An electron in a layer with a magnetic field: hypervirial bounds

In effective atomic units, H = −½ d²/dz² + 0.03125z² acts in the 1D continuum region 0 < z < 6, with ψ = 0 on both walls. A magnetic field B = 0.25 lies in the plane of the walls, and the momentum along them centres its parabola at z = 0. Use moments of the density to locate E, the lowest level, and its force on the wall at z = R = 6, meaning −∂E/∂R at fixed potential.

Bounds, including intermediate ones, are rounded outwards (lower ones down, upper ones up), and the e at which the search starts is rounded down. Gaps come from the printed numbers.

With z = 6x and e = 72E, u = ψ obeys −u″ + Qu = eu, where Q = 81x². Let ∫u² dx = 1 and w = u′(1)². For g(0) = 0, the commutator with g∂ + ∂g gives ⟨Dg⟩ = g(1)w, where Dg = ½g‴ + 2(e − Q)g′ − Q′g. So
  g = x: w = 2e − 324⟨x²⟩
  g = x²: w = 4e⟨x⟩ − 486⟨x³⟩
  g = x³: w = 6e⟨x²⟩ + 3 − 648⟨x⁴⟩
  g = x⁴: w = 8e⟨x³⟩ + 12⟨x⟩ − 810⟨x⁵⟩
  g = x⁵: w = 10e⟨x⁴⟩ + 30⟨x²⟩ − 972⟨x⁶⟩
  g = x⁶: w = 12e⟨x⁵⟩ + 60⟨x³⟩ − 1134⟨x⁷⟩
  g = x⁷: w = 14e⟨x⁶⟩ + 105⟨x⁴⟩ − 1296⟨x⁸⟩
  g = x⁸: w = 16e⟨x⁷⟩ + 168⟨x⁵⟩ − 1458⟨x⁹⟩
If Dg > 0 inside and g(1) ≤ 0, the two sides have opposite signs, so no level has that e. Dg is linear in e, so checking two energies excludes all between. The windows below are placed knowing the levels, from local-energy bounds.

Since 0.03125z² ≥ 0, and the lowest level without it is at least 0.137, E ≥ 0.1370. The search therefore starts at e = 9.

g = x − 8x² + 15x³ − 9x⁴ has g(1) = −1 and
  Dg = e(2 − 32x + 90x² − 72x³) + 45 − 108x − 324x² + 3888x³ − 9720x⁴ + 7290x⁵.
At e = 9 that is 63 − 396x + 486x² + 3240x³ − 9720x⁴ + 7290x⁵, which stays above 7.3 on 0 < x < 1, coming closest near x = 0.59.
At e = 18 that is 81 − 684x + 1296x² + 2592x³ − 9720x⁴ + 7290x⁵, which stays above 0.56 on 0 < x < 1, coming closest near x = 0.26.
This excludes 9 ≤ e ≤ 18.

g = 139x − 380x² − 1668x³ + 6560x⁴ − 7608x⁵ + 2937x⁶ has g(1) = −20 and
  Dg = e(278 − 1520x − 10008x² + 52480x³ − 76080x⁴ + 35244x⁵) − 5004 + 78720x − 273276x² + 360900x³ + 1080864x⁴ − 5313600x⁵ + 7394976x⁶ − 3330558x⁷.
At e = 18 that is 51360x − 453420x² + 1305540x³ − 288576x⁴ − 4679208x⁵ + 7394976x⁶ − 3330558x⁷, which stays above 113x on 0 < x < 1, coming closest near x = 1.
At e = 22 that is 1112 + 45280x − 493452x² + 1515460x³ − 592896x⁴ − 4538232x⁵ + 7394976x⁶ − 3330558x⁷, which stays above 26 on 0 < x < 1, coming closest near x = 0.29.
This excludes 18 ≤ e ≤ 22.

g = −19x² + 88x³ − 574x⁵ + 1150x⁶ − 908x⁷ + 263x⁸ has g(1) = 0 and
  Dg = e(−76x + 528x² − 5740x⁴ + 13800x⁵ − 12712x⁶ + 4208x⁷) + 264 − 17220x² + 78234x³ − 152364x⁴ + 44184x⁵ + 557928x⁶ − 1304100x⁷ + 1176768x⁸ − 383454x⁹.
At e = 37 that is 264 − 2812x + 2316x² + 78234x³ − 364744x⁴ + 554784x⁵ + 87584x⁶ − 1148404x⁷ + 1176768x⁸ − 383454x⁹, which stays above 0.56 on 0 < x < 1, coming closest near x = 0.48.
At e = 45 that is 264 − 3420x + 6540x² + 78234x³ − 410664x⁴ + 665184x⁵ − 14112x⁶ − 1114740x⁷ + 1176768x⁸ − 383454x⁹, which stays above 2.5 on 0 < x < 1, coming closest near x = 0.16.
This excludes 37 ≤ e ≤ 45.

Local-energy bounds show that the lowest level is the only one between e = 22 and 37, with the next Δ ≈ 38.8 higher. For each degree of g, linear programs extend chains of excluded windows inwards from those two values until the steps become small, each aimed part of the way to the known level and checked exactly. On what is left, any g with g(1) = 1 puts w between the extremes of Dg.
degree | new windows | e ≥ | e ≤ | gap/Δ | w ≥ | w ≤ | seconds
4 | 0 | 22 | 37 | 0.39 | 0 | 11 | 0.06
6 | 1 | 22 | 37 | 0.39 | 0.0 | 5.4 | 0.09
8 | 10 | 24.8 | 29.7 | 0.13 | 0.0 | 2.8 | 0.2
10 | 6 | 26.7 | 28.1 | 0.036 | 0.4 | 1.9 | 0.2
12 | 12 | 27.057 | 27.147 | 0.0023 | 1.49 | 1.63 | 0.4
14 | 11 | 27.1052 | 27.1139 | 2.2e-4 | 1.582 | 1.597 | 0.5
16 | 11 | 27.10913 | 27.10982 | 1.8e-5 | 1.5907 | 1.5926 | 0.7
The best of these give 0.3765156 ≤ E ≤ 0.3765253, and the force w/(2R³) = w/432 lies between 0.0036821 and 0.0036866.

The eigenfunction has e ≈ 27.109, ⟨x⟩ ≈ 0.37216 and ⟨x²⟩ ≈ 0.16243 (uncertified), so the first relation reads w ≈ 54.218 − 52.627 ≈ 1.59.